Four pairs in 14 evenly spaced levels, with constant pairing

A grain has 14 twofold levels at ε₁, …, ε₁₄ = 0, 1, …, 13. With b_i† creating a pair in level i and n_i = b_i†b_i = 0 or 1, H = Σ 2ε_i n_i − Σ G_ij b_i†b_j, where G_ij = 0.8 for all i and j. Bound the lowest energy E of 8 electrons that are all paired (1,001 states).

Bounds are rounded outwards (lower ones down, upper ones up). Gaps come from the printed numbers.

The best single filling of four levels gives E ≤ 12 − 3.2 = 8.8. Second-order perturbation theory lowers that by 0.8²/2 + 0.8²/4 + 0.8²/4 + 0.8²/6 + … (40 terms) ≈ 2.528, to 6.272, which the bounds below show to be over E. ⟨H⟩ is linear in the positive matrix P_ij = ⟨b_i†b_j⟩ of trace 4, and a single pair's energies are ≥ −3.44, 0.99, 3.15, 5.24, …, so E ≥ 4·(−3.44) = −13.76. Yang's cap of 4·11/14 = 22/7 on P's eigenvalues gives E ≥ (22/7)·(−3.44) + (6/7)·0.99 ≥ −9.97.

Projected BCS gives E ≤ 0.873 and diagonalization gives E ≤ 0.811, a gain of 7.989 on the single filling, and gaps are shares of that. Minimizing ⟨H⟩ under more and more conditions that every state obeys (⪰ 0 marks a Gram matrix) gives lower bounds:
(1) P ⪰ 0, ⟨n_i⟩ ≤ 1 and Σ⟨n_i⟩ = 4 (105 moments, 40 ms): E ≥ −12.652, gap 169%. This optimum has |P(1,2)| = 1.00, above √((1 − ⟨n₁⟩)(1 − ⟨n₂⟩)) = √((1 − 1.00)(1 − 1.00)), which (2) forbids.
(2) Holes, ⟨b_i b_j†⟩ ⪰ 0 (105 moments, 50 ms): E ≥ −7.293, gap 101%.
(3) Positive density matrices for all 91 sets of two levels (196 moments, 0.3 s): E ≥ −7.293, no gain to these digits.
(4) ⟨n_i n_j⟩ ⪰ 0 and Σ_j ⟨n_i n_j⟩ = 4⟨n_i⟩ (196 moments, 0.3 s): E ≥ 0.543, gap 3.4%.
(5) The 28 matrices ⟨m b_i†b_j + (1 − m) b_j b_i†⟩ ⪰ 0, with m = n_k or 1 − n_k and i, j ≠ k (196 moments, 0.4 s): E ≥ 0.543, no gain to these digits.
(6) Both halves of (5) separately, with Σ_(k≠i,j) ⟨n_k b_i†b_j⟩ = 3 P_ij for i ≠ j (1,288 moments, 2 s): E ≥ 0.558, gap 3.2%.
At (5), dropping (2) gives 0.539, (3) gives −6.510 and (4) gives −2.397.

Some of the moments at some of these optima (uncertified), beside the trial states':
optimum | (1) | (2) | (4) | projected BCS | diagonalization
⟨n₁⟩ | 1.00 | 0.50 | 0.83 | 0.82 | 0.82
⟨n₂⟩ | 1.00 | 0.50 | 0.77 | 0.75 | 0.76
⟨n₃⟩ | 0.67 | 0.50 | 0.67 | 0.65 | 0.66
⟨n₄⟩ | 0.38 | 0.50 | 0.52 | 0.52 | 0.52
⟨n₅⟩ | 0.25 | 0.50 | 0.34 | 0.36 | 0.36
⟨n₆⟩ | 0.17 | 0.45 | 0.23 | 0.25 | 0.24
⟨n₇⟩ | 0.13 | 0.29 | 0.17 | 0.17 | 0.17
⟨n₈⟩ | 0.10 | 0.21 | 0.12 | 0.13 | 0.12
⟨n₁₄⟩ | 0.03 | 0.05 | 0.03 | 0.03 | 0.03
P(4,1) | 0.62 | 0.50 | 0.18 | 0.22 | 0.21
P(4,3) | 0.50 | 0.50 | 0.27 | 0.27 | 0.27
P(4,5) | 0.31 | 0.50 | 0.34 | 0.28 | 0.29
P(4,6) | 0.26 | 0.47 | 0.27 | 0.25 | 0.25
P(4,14) | 0.11 | 0.16 | 0.10 | 0.10 | 0.10
P's top eigenvalue | 4.00 | 4.00 | 2.31 | 2.31 | 2.30

So E is 0.558 to 0.811, with the lower bound from step (6), whose own certificate isn't printed. Other sectors are bounded by separate runs of step (6) and of the trial states. With levels 4 and 5 blocked by single electrons (energy 3 + 4) and three pairs in the rest, the total is 7.757 to 7.847. Breaking that pair changes the energy by 6.946 to 7.289, against 1 without interaction. With levels 3 and 5 blocked by single electrons (energy 2 + 4) and three pairs in the rest, the total is 8.220 to 8.341. Breaking that pair changes the energy by 7.409 to 7.783, against 2 without interaction.